Interstitial ordering on the hexagonal lattice of chains, with V₁, V₂, V₃, V₄ and V₆

The infinite hexagonal lattice of chains consists of the integer points (x, y, z), with metric R² = 3x² + 3xy + 3y² + 2z². Each site has an occupation n = 0 or 1, and H = Σ V nᵢnⱼ, counting each pair once, with couplings labelled by symmetry class. The particles model guest atoms in the octahedral holes of an hcp metal, ignoring any lower symmetry of the host.

class | R² | example | pairs per site
1 | 2 | (0,0,0) to (0,0,1) | 1
2 | 3 | (0,0,0) to (1,0,0) | 3
3 | 5 | (0,0,0) to (1,0,1) | 6
4 | 8 | (0,0,0) to (0,0,2) | 1
6 | 11 | (0,0,0) to (1,0,2), Δz = ±2 | 6

Bound the least energy per site E₀ at each filling θ from 0 to 1/2, for (V₁, V₂, V₃, V₄, V₆) = (6, 4, 3, 1, −2), (3, 1, −1, 1, 1), (4, 3, 1, −4, 2), (6, 3, 1, 2, 2), (12, 2, 5, 3, 1) and (20, 10, −1, 4, 4).

With spatial averages θ = ⟨n⟩ and P = ⟨nᵢnⱼ⟩, the energy per site is E = V₁P₁ + 3V₂P₂ + 6V₃P₃ + V₄P₄ + 6V₆P₆. An inequality that holds in every state of a small cluster can be averaged over all the cluster's symmetry images. That makes it a linear constraint on these moments in any configuration, periodic or not. Below, a, b, c, … are the values on a cluster's sites, in order, and brackets give the classes of their pairs. Coexisting domains of two structures attain the chord between their points (θ, E). Kanamori's method proves a chord to be E₀ by writing E minus the chord as a sum of nonnegative terms.

For (6, 4, 3, 1, −2), E = 6P₁ + 12P₂ + 18P₃ + P₄ − 12P₆. A search of periodic cells suggests these structures, with moments (θ, P₁, P₂, P₃, P₄, P₆):
I: the empty lattice; (0, 0, 0, 0, 0, 0); E = 0
II: particles only where 2x − 2y − z ≡ 0 mod 6 (6-site cell); (1/6, 0, 0, 0, 0, 1/12); E = −1
III: particles only where 2y + z ≡ 0 mod 4 (4-site cell); (1/4, 0, 1/12, 0, 0, 1/6); E = −1
IV: particles only where 2x − 2y − z ≡ 0, 2 mod 6 (6-site cell); (1/3, 0, 1/6, 0, 1/6, 1/4); E = −5/6
V: particles only where z ≡ 0 mod 2 (2-site cell); (1/2, 0, 1/2, 0, 1/2, 1/2); E = 1/2

On the triangle a (0,0,0), b (0,1,0), c (1,0,2) [ab in class 2; ac, bc in 6], the integer N = a+b−c has ⟨N⟩ = θ and ⟨N²⟩ = 3θ + 2P₂ − 4P₆, so N(N−1) ≥ 0 gives L₁ = θ + P₂ − 2P₆ ≥ 0.
Chord I–II is exact, as E + 6θ = 6L₁ + 6P₁ + 6P₂ + 18P₃ + P₄ ≥ 0.
On the 6-site cluster a (0,0,0), b (1,0,0), c (0,1,0), d (0,0,1), e (1,0,1), f (0,1,1) [ad, be, cf in 1; ab, ac, bc, de, df, ef in 2; ae, af, bd, bf, cd, ce in 3], N = a+b+c+d+e+f has ⟨N⟩ = 6θ and ⟨N²⟩ = 6θ + 6P₁ + 12P₂ + 12P₃, so (N−1)(N−2) ≥ 0 gives L₂ = 1 − 6θ + 3P₁ + 6P₂ + 6P₃ ≥ 0.
Chord II–III is exact, as E + 1 = 6L₁ + L₂ + 3P₁ + 12P₃ + P₄ ≥ 0.
On a (0,0,−1), b (0,0,0), c (1,0,0), d (0,1,0), e (0,0,1) [ab, be in 1; bc, bd, cd in 2; ac, ad, ce, de in 3; ae in 4], N = a+b+c+d+e has ⟨N⟩ = 5θ and ⟨N²⟩ = 5θ + 4P₁ + 6P₂ + 8P₃ + 2P₄, so (N−1)(N−2) ≥ 0 gives L₃ = 1 − 5θ + 2P₁ + 3P₂ + 4P₃ + P₄ ≥ 0.
Chord III–IV is exact, as E − (2θ − 3/2) = 6L₁ + (1/2)L₂ + L₃ + (5/2)P₁ + 11P₃ ≥ 0.
On the tetrahedron a (0,0,−1), b (1,0,0), c (0,1,0), d (0,0,1) [bc in 2; ab, ac, bd, cd in 3; ad in 4], N = a+b+c+d has ⟨N⟩ = 4θ and ⟨N²⟩ = 4θ + 2P₂ + 8P₃ + 2P₄, so (N−1)(N−2) ≥ 0 gives L₄ = 1 − 4θ + P₂ + 4P₃ + P₄ ≥ 0.
On the rectangle a (0,0,0), b (1,0,0), c (0,0,1), d (1,0,1) [ac, bd in 1; ab, cd in 2; ad, bc in 3], N = a+b+c+d has ⟨N⟩ = 4θ and ⟨N²⟩ = 4θ + 4P₁ + 4P₂ + 4P₃, so (N−1)(N−2) ≥ 0 gives L₅ = 1 − 4θ + 2P₁ + 2P₂ + 2P₃ ≥ 0.
Chord IV–V is exact, as E − (8θ − 7/2) = 6L₁ + L₄ + (5/2)L₅ + P₁ + 9P₃ ≥ 0.

So at chemical potential μ the ground state has θ = 1/6 for −6 < μ < 0, θ = 1/4 for 0 < μ < 2 and θ = 1/3 for 2 < μ < 8. A linear program at fixed θ also bounds E₀, starting from the range that the one-site moment leaves each term alone (Fréchet's inequalities). The table gives its bound at the θ of II, III, IV and V as larger clusters are admitted, and the worst gap there, relative to the 23/4 by which V beats a random arrangement with the same θ, which has E = 25/4.

θ | 1/6 | 1/4 | 1/3 | 1/2 | gap
each term alone (Fréchet) | −2 | −3 | −4 | −6 | 113%
plus L on ≤ 3 sites | −1 | −3/2 | −2 | −3 | 61%
plus L on ≤ 4 sites | −1 | −3/2 | −5/6 | 1/2 | 8.7%
plus L on ≤ 5 sites | −1 | −5/4 | −5/6 | 1/2 | 4.3%
plus L on ≤ 6 sites | −1 | −1 | −5/6 | 1/2 | 0

For (3, 1, −1, 1, 1), E = 3P₁ + 3P₂ − 6P₃ + P₄ + 6P₆. The candidates are:
I: θ = 0, E = 0
VI: particles only where 2x − 2y + 3z ≡ 0, 1 mod 6 (6-site cell); (1/3, 0, 0, 1/6, 1/3, 0); E = −2/3
VII: particles only where 3x − 3y − z ≡ 0, 2, 4, 6 mod 9 (9-site cell); (4/9, 0, 1/9, 5/18, 1/3, 1/9); E = −1/3
VIII: particles only where y + z ≡ 0 mod 2 (2-site cell); (1/2, 0, 1/6, 1/3, 1/2, 1/6); E = 0

On a (0,0,0), b (0,1,0), c (0,0,1), d (1,0,1), e (1,0,2), f (0,1,2) [ac, de in 1; ab, cd, ef in 2; ad, bc, bd, ce, cf, df in 3; bf in 4; ae, af, be in 6], N = a+b−c−d+e+f has ⟨N⟩ = 2θ and ⟨N²⟩ = 6θ − 4P₁ + 6P₂ − 12P₃ + 2P₄ + 6P₆, so N(N−1) ≥ 0 gives L₆ = 2θ − 2P₁ + 3P₂ − 6P₃ + P₄ + 3P₆ ≥ 0.
Chord I–VI is exact, as E + 2θ = L₆ + 5P₁ + 3P₆ ≥ 0.
On (0,0,0), (0,1,1), (1,0,2) [ab, bc in 3; ac in 6], (a−b+c)(a−b+c−1) ≥ 0 gives L₇ = θ − 2P₃ + P₆ ≥ 0.
On the sites of L₁, (a+b+c−1)(a+b+c−2) ≥ 0 gives L₈ = 1 − 3θ + P₂ + 2P₆ ≥ 0.
On a (0,0,0), b (1,0,0), c (0,1,0), d (0,0,2), e (1,0,2), f (0,1,2) [ab, ac, bc, de, df, ef in 2; ad, be, cf in 4; ae, af, bd, bf, cd, ce in 6], N = a+b+c+d+e+f has ⟨N⟩ = 6θ and ⟨N²⟩ = 6θ + 12P₂ + 6P₄ + 12P₆, so (N−2)(N−3) ≥ 0 gives L₉ = 1 − 4θ + 2P₂ + P₄ + 2P₆ ≥ 0.
Chord VI–VII is exact, as E − (3θ − 5/3) = (1/3)L₅ + (10/3)L₇ + (1/3)L₈ + L₉ + (7/3)P₁ ≥ 0.
On (0,0,0), (0,1,0), (1,0,1) [ab in 2; ac, bc in 3], (a+b−c)(a+b−c−1) ≥ 0 gives L₁₀ = θ + P₂ − 2P₃ ≥ 0.
On (0,0,0), (0,0,1), (0,0,2) [ab, bc in 1; ac in 4], (a+b+c−1)(a+b+c−2) ≥ 0 gives L₁₁ = 1 − 3θ + 2P₁ + P₄ ≥ 0.
Chord VII–VIII is exact, as E − (6θ − 3) = 2L₇ + 2L₈ + L₁₀ + L₁₁ + P₁ ≥ 0.
So θ = 1/3 for −2 < μ < 3 and θ = 4/9 for 3 < μ < 6. At θ = 1/2 the linear program's bound, with Fréchet's inequalities always kept, drops from 0 to −1 without L₇, −1/4 without L₈, −1/20 without L₁₀ and −1/6 without L₁₁. No other single L matters there.

For (4, 3, 1, −4, 2), E = 4P₁ + 9P₂ + 6P₃ − 4P₄ + 12P₆. The candidates are:
I: θ = 0, E = 0
IX: particles only where 2x − 2y + 3z ≡ 0 mod 6 (6-site cell); (1/6, 0, 0, 0, 1/6, 0); E = −2/3
VI: θ = 1/3, E = −1/3
VIII: θ = 1/2, E = 7/2

On (0,0,0), (0,0,2) [in class 4], L₁₂ = ⟨b(1−a)⟩ = θ − P₄ ≥ 0.
Chord I–IX is exact, as E + 4θ = 4L₁₂ + 4P₁ + 9P₂ + 6P₃ + 12P₆ ≥ 0.
Chord IX–VI is exact, as E − (2θ − 1) = L₂ + 4L₁₂ + P₁ + 3P₂ + 12P₆ ≥ 0.
On (0,0,0), (1,0,0), (0,0,2) [ab in 2; ac in 4; bc in 6], (b+c−a)(b+c−a−1) ≥ 0 gives L₁₃ = θ − P₂ − P₄ + P₆ ≥ 0.
On the sites of L₂, N = a+b+c+d+e+f has ⟨N⟩ = 6θ and ⟨N²⟩ = 6θ + 6P₁ + 12P₂ + 12P₃, so (N−2)(N−3) ≥ 0 gives L₁₄ = 1 − 4θ + P₁ + 2P₂ + 2P₃ ≥ 0.
Chord VI–VIII is exact, as E − (23θ − 8) = 5L₈ + 2L₁₂ + 2L₁₃ + 3L₁₄ + P₁ ≥ 0.
So θ = 1/6 for −4 < μ < 2 and θ = 1/3 for 2 < μ < 23.

For (6, 3, 1, 2, 2), E = 6P₁ + 9P₂ + 6P₃ + 2P₄ + 12P₆. The candidates are:
I: θ = 0, E = 0
X: particles only at (0,0,0), with periods (1,1,0), (−1,2,0), (0,0,3) (9-site cell); (1/9, 0, 0, 0, 0, 0); E = 0
XI: particles only where 4x − 4y + 3z ≡ 0, 5 mod 12 (12-site cell); (1/6, 0, 0, 1/24, 0, 0); E = 1/4
XII: particles only where 3x − 3y − z ≡ 0, 2 mod 9 (9-site cell); (2/9, 0, 0, 1/18, 1/9, 0); E = 5/9
VI: θ = 1/3, E = 5/3
VII: θ = 4/9, E = 14/3
VIII: θ = 1/2, E = 13/2

Chord I–X is exact, as E = 6P₁ + 9P₂ + 6P₃ + 2P₄ + 12P₆ ≥ 0.
On a (0,0,0), b (1,0,0), c (0,1,0), d (0,0,1), e (1,0,1), f (0,1,1), g (0,0,2), k (1,0,2), l (0,1,2) [ad, be, cf, dg, ek, fl in 1; ab, ac, bc, de, df, ef, gk, gl, kl in 2; ae, af, bd, bf, cd, ce, dk, dl, eg, el, fg, fk in 3; ag, bk, cl in 4; ak, al, bg, bl, cg, ck in 6], N = a+b+c+d+e+f+g+k+l has ⟨N⟩ = 9θ and ⟨N²⟩ = 9θ + 12P₁ + 18P₂ + 24P₃ + 6P₄ + 12P₆, so (N−1)(N−2) ≥ 0 gives L₁₅ = 1 − 9θ + 6P₁ + 9P₂ + 12P₃ + 3P₄ + 6P₆ ≥ 0.
Chord X–XI is exact, as E − ((9/2)θ − 1/2) = (1/2)L₁₅ + 3P₁ + (9/2)P₂ + (1/2)P₄ + 9P₆ ≥ 0.
On the sites of L₉, N = a+b+c+d+e+f has ⟨N⟩ = 6θ and ⟨N²⟩ = 6θ + 12P₂ + 6P₄ + 12P₆, so (N−1)(N−2) ≥ 0 gives L₁₆ = 1 − 6θ + 6P₂ + 3P₄ + 6P₆ ≥ 0.
Chord XI–XII is exact, as E − ((11/2)θ − 2/3) = (1/2)L₁₅ + (1/6)L₁₆ + 3P₁ + (7/2)P₂ + 8P₆ ≥ 0.
On a (0,0,−1), b (0,0,0), c (1,0,0), d (0,1,0), e (1,0,1), f (0,1,1) [ab, ce, df in 1; bc, bd, cd, ef in 2; ac, ad, be, bf, cf, de in 3; ae, af in 6], N = a+b+c+d+e+f has ⟨N⟩ = 6θ and ⟨N²⟩ = 6θ + 6P₁ + 8P₂ + 12P₃ + 4P₆, so (N−1)(N−2) ≥ 0 gives L₁₇ = 1 − 6θ + 3P₁ + 4P₂ + 6P₃ + 2P₆ ≥ 0.
Chord XII–VI is exact, as E − (10θ − 5/3) = (1/2)L₂ + (2/3)L₁₆ + (1/2)L₁₇ + 3P₁ + 7P₆ ≥ 0.
On a (0,0,−1), b (0,0,0), c (0,1,0), d (1,0,1), e (0,1,1), f (1,0,2), add these lines, whose means follow the arrows:
  −3(a + f) − 4(b + c + d + e) → −22θ
  2(ab + ce + df) → 6P₁
  2(bc + de) → 4P₂
  2(bd + be + cd) + ac + ef → 8P₃
  3(ae + cf) + 2(ad + bf) → 10P₆
Over 2⁶ states the least sum is −6, so L₁₈ = 3 − 11θ + 3P₁ + 2P₂ + 4P₃ + 5P₆ ≥ 0.
Chord VI–VII is exact, as E − (27θ − 22/3) = (11/9)L₈ + 2L₉ + (7/9)L₁₄ + (10/9)L₁₈ + (17/9)P₁ ≥ 0.
On a (0,0,0), b (0,1,0), c (0,0,1), d (0,0,2), e (1,0,2) [ac, cd in 1; ab, de in 2; bc, ce in 3; ad in 4; ae, bd, be in 6], N = a+b+c+d+e has ⟨N⟩ = 5θ and ⟨N²⟩ = 5θ + 4P₁ + 4P₂ + 4P₃ + 2P₄ + 6P₆, so (N−2)(N−3) ≥ 0 gives L₁₉ = 3 − 10θ + 2P₁ + 2P₂ + 2P₃ + P₄ + 3P₆ ≥ 0.
Chord VII–VIII is exact, as E − (33θ − 10) = 3L₈ + L₁₄ + 2L₁₉ + P₁ ≥ 0.
So θ = 1/9 for 0 < μ < 9/2, θ = 1/6 for 9/2 < μ < 11/2, θ = 2/9 for 11/2 < μ < 10, θ = 1/3 for 10 < μ < 27 and θ = 4/9 for 27 < μ < 33. At θ = 1/2 the linear program's bound drops from 13/2 to 25/4 without L₈ and 203/32 without L₁₉. No other single L matters there.

For (12, 2, 5, 3, 1), E = 12P₁ + 6P₂ + 30P₃ + 3P₄ + 6P₆. The candidates are:
I: θ = 0, E = 0
X: θ = 1/9, E = 0
XIII: particles only at (0,0,0), (0,1,0), with periods (1,1,0), (−1,2,0), (0,0,3) (9-site cell); (2/9, 0, 1/9, 0, 0, 0); E = 2/3
XIV: particles only where z ≡ 0 mod 3 (3-site cell); (1/3, 0, 1/3, 0, 0, 0); E = 2
V: θ = 1/2, E = 15/2

Chord I–X is exact, as E = 12P₁ + 6P₂ + 30P₃ + 3P₄ + 6P₆ ≥ 0.
Chord X–XIII is exact, as E − (6θ − 2/3) = (2/3)L₁₅ + 8P₁ + 22P₃ + P₄ + 2P₆ ≥ 0.
On a (0,0,0), b (0,1,0), c (0,0,1), d (1,0,1), e (0,0,2), f (1,0,2) [ac, ce, df in 1; ab, cd, ef in 2; ad, bc, bd, cf, de in 3; ae in 4; af, be, bf in 6], N = a+b+c+d+e+f has ⟨N⟩ = 6θ and ⟨N²⟩ = 6θ + 6P₁ + 6P₂ + 10P₃ + 2P₄ + 6P₆, so (N−1)(N−2) ≥ 0 gives L₂₀ = 1 − 6θ + 3P₁ + 3P₂ + 5P₃ + P₄ + 3P₆ ≥ 0.
Chord XIII–XIV is exact, as E − (12θ − 2) = 2L₂₀ + 6P₁ + 20P₃ + P₄ ≥ 0.
On the tetrahedron a (0,0,−1), b (0,0,0), c (0,1,0), d (1,0,1) [ab in 1; bc in 2; ac, bd, cd in 3; ad in 6], N = a+b+c+d has ⟨N⟩ = 4θ and ⟨N²⟩ = 4θ + 2P₁ + 2P₂ + 6P₃ + 2P₆, so (N−1)(N−2) ≥ 0 gives L₂₁ = 1 − 4θ + P₁ + P₂ + 3P₃ + P₆ ≥ 0.
Chord XIV–V is exact, as E − (33θ − 9) = (24/5)L₄ + (3/5)L₁₁ + (12/5)L₁₃ + (18/5)L₂₁ + (36/5)P₁ ≥ 0.
So θ = 1/9 for 0 < μ < 6, θ = 2/9 for 6 < μ < 12 and θ = 1/3 for 12 < μ < 33.

For (20, 10, −1, 4, 4), E = 20P₁ + 30P₂ − 6P₃ + 4P₄ + 24P₆. The candidates are:
I: θ = 0, E = 0
XI: θ = 1/6, E = −1/4
VI: θ = 1/3, E = 1/3
VII: θ = 4/9, E = 17/3
VIII: θ = 1/2, E = 9

On the sites of L₁₅, N = a+b+c−d−e−f+g+k+l has ⟨N⟩ = 3θ and ⟨N²⟩ = 9θ − 12P₁ + 18P₂ − 24P₃ + 6P₄ + 12P₆, so N(N−1) ≥ 0 gives L₂₂ = θ − 2P₁ + 3P₂ − 4P₃ + P₄ + 2P₆ ≥ 0.
Chord I–XI is exact, as E + (3/2)θ = (3/2)L₂₂ + 23P₁ + (51/2)P₂ + (5/2)P₄ + 21P₆ ≥ 0.
Chord XI–VI is exact, as E − ((7/2)θ − 5/6) = (5/6)L₁₆ + (3/2)L₂₂ + 23P₁ + (41/2)P₂ + 16P₆ ≥ 0.
Chord VI–VII is exact, as E − (48θ − 47/3) = 8L₈ + 4L₉ + (20/3)L₁₀ + (11/3)L₁₄ + (49/3)P₁ ≥ 0.
Chord VII–VIII is exact, as E − (60θ − 21) = 12L₈ + 8L₁₀ + 4L₁₁ + 5L₁₄ + 7P₁ ≥ 0.
So θ = 1/6 for −3/2 < μ < 7/2, θ = 1/3 for 7/2 < μ < 48 and θ = 4/9 for 48 < μ < 60. At θ = 1/2 the linear program's bound drops from 9 to 143/16 without L₁₀. No other single L matters there.

The searches whose results were kept took 0.3 s, with candidate clusters and inequalities already listed.